A donor in a prolate valley and a magnetic field

The masses along x, y and z are 1, 1 and 2. In effective atomic units H = ½(p_x + A_x)² + ½(p_y + A_y)² + 0.25p_z² − 1/r, with A = 0.025(−y, x, 0) for a field B = 0.05. Enclose E, the lowest level with L_z = m = 0 and odd parity under z → −z, in the 3D continuum.

Bounds are rounded outwards (lower ones down, upper ones up). Gaps and percentages come from the printed numbers.

Without the attraction the spectrum starts at E₀ = 0.025, the lowest Landau level.

Lowering every inverse mass to 0.5 and dropping the harmonic term leaves a Coulomb level with n = 2, so E ≥ −1/(2·0.5·2²) ≥ −0.2500. The kinetic energy contains 0.25(p_x² + p_y² + p_z²) and 0.25(p_x² + p_y²). Each can take part of the charge, as a Coulomb problem in 3 and 2 dimensions with n ≥ 2 and 1/2. Shares in the ratio 2 : 0.125 give E ≥ −1/4.25 ≥ −0.2353. From above, the trial function r e^(−λr) with nℓ = 2p has ⟨H⟩ = 0.35λ² − 0.5λ + 0.0009375/λ², and λ = 0.72 gives E ≤ −0.1767.

To prove E ≥ ε, show that H − ε has no negative eigenvalue. For a share t of the kinetic energy, write H − ε = [t(p² + λ²)/2 − 1/r] + W. The bracket is diagonal in the Sturmians, which are Coulomb functions with the common exponent λ and ⟨1/r⟩ = 1. Its entries are tλn − 1, with n = radial nodes + ℓ + 1, so only the first few are negative. W is a sum of squares ‖Xψ‖². Projecting each Xψ on a few Sturmians can only lower it, and leaves a finite matrix (Bazley–Fox).

Take t = 0.5, λ = 0.9 and ε = −0.1901, so that W = 0.25|p_x − ip_y − 0.025i(x − iy)|² + 0.00015625(x² + y²) + 0.0001 in this sector, where |X|² means X†X. Drop the last term, which is positive. Let c₁ to c₈ be ψ's coefficients on (nℓ) = 2p, 3p, 4p, 4f, 5p, 5f, 6p, 6f. The bracket is nonnegative on all others, and on these it gives
  −0.1c₁² + 0.35c₂² + 0.8c₃² + 0.8c₄² + 1.25c₅² + 1.25c₆² + 1.7c₇² + 1.7c₈².
Projected on n ≤ 4, the term in |p_x − ip_y − 0.025i(x − iy)|² adds
  0.1449(c₁ + 0.5261c₂ − 0.3353c₃ + 1.107c₄ − 0.2432c₅ + 0.4252c₆ + 0.01620c₇ − 0.02597c₈)²
  + 0.1162(c₂ + 0.2949c₃ − 0.1824c₄ − 0.7132c₅ + 1.262c₆ + 0.04343c₇ − 0.06964c₈)².
The term in x² + y² adds
  0.001286(c₁ − (3/2)c₂ + (3√10/10)c₃ − (2√10/5)c₄ − (√5/10)c₅ + (√5/5)c₆)²
  + 0.002251(c₂ − (3√10/5)c₃ + (8√10/35)c₄ + (3√5/5)c₅ − (22√5/35)c₆ − (2√35/35)c₇ + (6√10/35)c₈)².
The sum has the diagonal 0.0462, 0.511, 0.836, 0.985, 1.32, 1.47, 1.70, 1.70. Eliminating c₈ down to c₁ gives the pivots 1.70, 1.70, 1.47, 1.31, 0.983, 0.830, 0.481, 0.0097. With no negative pivots, E ≥ −0.1901.

Now every square is projected on n ≤ N + 1 and ℓ ≤ max ℓ + 1. The upper bound is Rayleigh–Ritz's on n ≤ N, with its own λ, and both are checked in interval arithmetic.
N | max ℓ | functions | λ | t | lower | upper | gap/binding | seconds, given λ
2 | 1 | 1 | 1.1 | 0.34 | −0.1897 | −0.1765 | 0.063 | 0.1
3 | 2 | 2 | 0.9 | 0.49 | −0.1866 | −0.1767 | 0.048 | 0.1
4 | 3 | 4 | 1.3 | 0.24 | −0.18391 | −0.18305 | 0.0041 | 0.1
6 | 5 | 9 | 1.5 | 0.18 | −0.183460 | −0.183343 | 5.6e-4 | 0.09
8 | 7 | 16 | 1.5 | 0.18 | −0.183398 | −0.1833797 | 8.8e-5 | 0.09
11 | 10 | 30 | 1.5 | 0.18 | −0.1833868 | −0.18338223 | 2.2e-5 | 0.1
15 | 14 | 56 | 2 | 0.1 | −0.18338301 | −0.183382609 | 1.9e-6 | 0.1
21 | 18 | 108 | 2.5 | 0.066 | −0.183382680 | −0.183382649 | 1.5e-7 | 0.1
The binding energy obeys 0.208382649 ≤ E₀ − E ≤ 0.208382680, and relative gaps use its lower end. The earlier lower bounds fall short of the best upper one by 32% (heaviest mass), 25% (split charge) and 3.2% (the worked projection).

At N = 11 and ε = −0.1833868, W = 0.41|p_x − ip_y − 0.025i(x − iy)|² + 0.00005625(x² + y²) + 0.16p_z² + 0.0013868. Without the term in |p_x − ip_y − 0.025i(x − iy)|², the bound is −0.34; without x² + y², the bound is −0.18378; without p_z², the bound is −0.31.

Keeping only the lowest angular momenta, at N = 11 and the same λ, with t searched afresh:
max ℓ | its weight in ψ at N = 21 (uncertified) | lower | upper
1 | 0.97537 | −0.1894 | −0.1767
3 | 0.02415 | −0.18352 | −0.18316
5 | 4.7e-4 | −0.1833895 | −0.1833768
7 | 8.8e-6 | −0.1833869 | −0.18338211

The best Ritz function's moments (uncertified), with the first trial's in brackets, are ⟨1/r⟩ ≈ 0.375 (0.360), ⟨x² + y²⟩ ≈ 6.80 (5.79), ⟨z²⟩ ≈ 6.53 (8.68), ⟨p_x² + p_y²⟩ ≈ 0.176 (0.207) and ⟨p_z²⟩ ≈ 0.406 (0.311).

Other levels, bounded the same way:
sector | level | lower | upper | level − E ≥ | ≤
m = 0, even in z | 1 | −0.62026 | −0.62023 | −0.43688 | −0.43684
m = −1, even in z | 1 | −0.16073 | −0.16071 | 0.02265 | 0.02268
m = −1, odd in z | 1 | −0.08546 | −0.08545 | 0.09792 | 0.09794

Varying B:
B | E₀ | binding at least | at most
0.015 | 0.0075 | 0.19285 | 0.19287
0.035 | 0.0175 | 0.20197 | 0.20199
0.05 | 0.025 | 0.20838 | 0.20839
0.07 | 0.035 | 0.21638 | 0.21639